Which solvable potential comes closest to the Hellmann pseudopotential?

In the continuum in three dimensions, H = −½∇² + V(r) in atomic units, with V(r) = −1/r + 5e^(−0.1r)/r. With n radial nodes, bound the levels (n = 0, ℓ = 0), (n = 0, ℓ = 2), (n = 1, ℓ = 1) and (n = 2, ℓ = 0) by pointwise comparison with solvable potentials. Errors, in brackets, are relative to the binding energy.

Bounds are rounded outwards (lower ones down, upper ones up). Errors and the gap come from the printed numbers.

Let U be V plus the centrifugal term. If U − W ≥ c everywhere, min–max puts each level above c plus W's level, and U − W ≤ c puts it below. Each c is proved in interval arithmetic, for rounded parameters. Only some of the forms tried are listed. On each side the last is the best, leaving aside any that barely improves on a simpler one. Errors are measured from the middle of the node count's interval.

For n = 0, ℓ = 0, U = −1/r + 5e^(−0.1r)/r, and a validated node count gives −0.020832 < E < −0.020831.
- The Coulomb form, W = ½[s(s − 1)/r² − b/r], has the level ½[−b²/(2n + 2s)²]. With s = 1 and b = 0.065: W = −0.0325/r and U − W ≥ −0.02396, tightest at r ≈ 30. Adding ½[−(0.065/2)²] ≈ −0.00053 gives E ≥ −0.0245 (18%).
- The Morse form, W = ½[α²b²(e^(−2α(r − s)) − 2e^(−α(r − s)))], has the level ½[−α²(b − n − ½)²] if b > n + ½, on the whole line, which only lowers it. With α = 0.063, s = 30 and b = 2.33: W = 0.01077365205[e^(−0.126(r − 30)) − 2e^(−0.063(r − 30))] and U − W ≥ −0.014291, tightest at r ≈ 26 and 40. Adding ½[−(0.063·1.83)²] ≈ −0.006646 gives E ≥ −0.02094 (0.52%).
- From below, the search found no gain from moving s away from 1 in the Coulomb form.
- The Pöschl–Teller form, W = ½[α²s(s − 1)/sinh²(αr) − α²b(b + 1) sech²(αr)], has the level ½[−α²(b − s − 2n)²] if b > s + 2n. With α = 0.021, s = 5.81 and b = 15.5: W = 0.00616211505/sinh²(0.021r) − 0.056392875 sech²(0.021r) and U − W ≤ 0.000472, tightest at r ≈ 11 and 35. Adding ½[−(0.021·9.69)²] ≈ −0.020704 gives E ≤ −0.02023 (2.9%).
The gap is 3.4%. This is how far the two best curves lie from U:
r | 21 | 27 | 35 | 45 | 56
probability inside r | 2% | 14% | 49% | 85% | 98%
Morse, below | 0.00033 | 0.00001 | 0.00002 | 0.00005 | 0.00055
Pöschl–Teller, above | 0.00194 | 0.00076 | 5×10⁻⁷ | 0.00091 | 0.00296

For n = 0, ℓ = 2, U = −1/r + 5e^(−0.1r)/r + 3/r², and a validated node count gives −0.0182986 < E < −0.0182985.
- Coulomb, with s = 3 and b = 0.533: W = 3/r² − 0.2665/r and U − W ≥ −0.01667, tightest at r ≈ 34. Adding ½[−(0.533/6)²] ≈ −0.00395 gives E ≥ −0.0207 (13%).
- Pöschl–Teller, with α = 0.015, s = 3 and b = 14: W = 0.000675/sinh²(0.015r) − 0.023625 sech²(0.015r) and U − W ≥ −0.0059, tightest at r ≈ 35 and 120. Adding ½[−(0.015·11)²] ≈ −0.01361 gives E ≥ −0.0196 (7.1%).
- Morse, with α = 0.06, s = 32.7 and b = 2.26: W = 0.00919368[e^(−0.12(r − 32.7)) − 2e^(−0.06(r − 32.7))] and U − W ≥ −0.0128178, tightest at r ≈ 27 and 44. Adding ½[−(0.06·1.76)²] ≈ −0.0055757 gives E ≥ −0.018394 (0.52%).
- Pöschl–Teller, with α = 0.021, s = 6.34 and b = 15.3: W = 0.0074651598/sinh²(0.021r) − 0.054990495 sech²(0.021r) and U − W ≤ 0.000056, tightest at r ≈ 36 and ∞. Adding ½[−(0.021·8.96)²] ≈ −0.017702 gives E ≤ −0.01764 (3.6%).
- Kratzer, with s = 8.91 and b = 4.3: W = 35.23905/r² − 2.15/r and U − W ≤ 0.0108914, tightest at r ≈ 41. Adding ½[−(4.3/17.82)²] ≈ −0.0291133 gives E ≤ −0.018221 (0.42%).
- The Eckart form, W = ½[s(s − 1)α²/sinh²(αr) − bα coth(αr)], has the level ½[−b²/(2n + 2s)² − α²(n + s)²] if b > 2α(n + s)². With α = 0.0064, s = 9.03 and b = 4.5: W = 0.001485023232/sinh²(0.0064r) − 0.0144 coth(0.0064r) and U − W ≤ 0.0144784, tightest at r ≈ 23. Adding ½[−(4.5/18.06)² − 0.057792²] ≈ −0.0327127 gives E ≤ −0.018234 (0.35%).

For n = 1, ℓ = 1, U = −1/r + 5e^(−0.1r)/r + 1/r², and a validated node count gives −0.014217 < E < −0.014216.
- Coulomb, with s = 2 and b = 0.524: W = 1/r² − 0.262/r and U − W ≥ −0.0168, tightest at r ≈ 34. Adding ½[−(0.524/6)²] ≈ −0.00381 gives E ≥ −0.0207 (46%).
- Pöschl–Teller, with α = 0.016, s = 2 and b = 13.2: W = 0.000256/sinh²(0.016r) − 0.02399232 sech²(0.016r) and U − W ≥ −0.0064, tightest at r ≈ 36 and 110. Adding ½[−(0.016·9.2)²] ≈ −0.01083 gives E ≥ −0.0173 (22%).
- Morse, with α = 0.054, s = 31.5 and b = 3.01: W = 0.0132096258[e^(−0.108(r − 31.5)) − 2e^(−0.054(r − 31.5))] and U − W ≥ −0.011124, tightest at r ≈ 24 and 59. Adding ½[−(0.054·1.51)²] ≈ −0.003324 gives E ≥ −0.01445 (1.6%).
- Pöschl–Teller, with α = 0.017, s = 5.81 and b = 17.1: W = 0.00403821145/sinh²(0.017r) − 0.044724195 sech²(0.017r) and U − W ≤ 0.00006, tightest at r ≈ 48 and ∞. Adding ½[−(0.017·9.29)²] ≈ −0.01247 gives E ≤ −0.0124 (13%).
- Kratzer, with s = 8.36 and b = 3.95: W = 30.7648/r² − 1.975/r and U − W ≤ 0.008273, tightest at r ≈ 52. Adding ½[−(3.95/18.72)²] ≈ −0.022261 gives E ≤ −0.01398 (1.7%).
- Eckart, with α = 0.0052, s = 8.47 and b = 4.11: W = 0.000855422568/sinh²(0.0052r) − 0.010686 coth(0.0052r) and U − W ≤ 0.010729, tightest at r ≈ 52. Adding ½[−(4.11/18.94)² − 0.049244²] ≈ −0.024757 gives E ≤ −0.01402 (1.4%).

For n = 2, ℓ = 0, U = −1/r + 5e^(−0.1r)/r, and a validated node count gives −0.010919 < E < −0.010918.
- Pöschl–Teller, with α = 0.017, s = 1 and b = 12.4: W = −0.02401012 sech²(0.017r) and U − W ≥ −0.00714, tightest at r ≈ 37. Adding ½[−(0.017·7.4)²] ≈ −0.00791 gives E ≥ −0.0151 (38%).
- Morse, with α = 0.047, s = 31.4 and b = 3.83: W = 0.01620180005[e^(−0.094(r − 31.4)) − 2e^(−0.047(r − 31.4))] and U − W ≥ −0.009392, tightest at r ≈ 25 and 74. Adding ½[−(0.047·1.33)²] ≈ −0.001954 gives E ≥ −0.01135 (4.0%).
- Pöschl–Teller, with α = 0.014, s = 5.49 and b = 18.8: W = 0.0024157098/sinh²(0.014r) − 0.03647952 sech²(0.014r) and U − W ≤ 0.00015, tightest at r ≈ 8.2, 59 and ∞. Adding ½[−(0.014·9.31)²] ≈ −0.00849 gives E ≤ −0.0083 (24%).
- Kratzer, with s = 7.9 and b = 3.57: W = 27.255/r² − 1.785/r and U − W ≤ 0.005742, tightest at r ≈ 65. Adding ½[−(3.57/19.8)²] ≈ −0.016255 gives E ≤ −0.01051 (3.7%).
- Eckart, with α = 0.0041, s = 8.03 and b = 3.74: W = 0.0004744698145/sinh²(0.0041r) − 0.007667 coth(0.0041r) and U − W ≤ 0.007667, tightest at r ≈ 63 and ∞. Adding ½[−(3.74/20.06)² − 0.041123²] ≈ −0.018226 gives E ≤ −0.01055 (3.4%).

By these comparisons, the step from (n = 0, ℓ = 2) up to (n = 1, ℓ = 1) is between 0.00378 and 0.00438, which proves their order.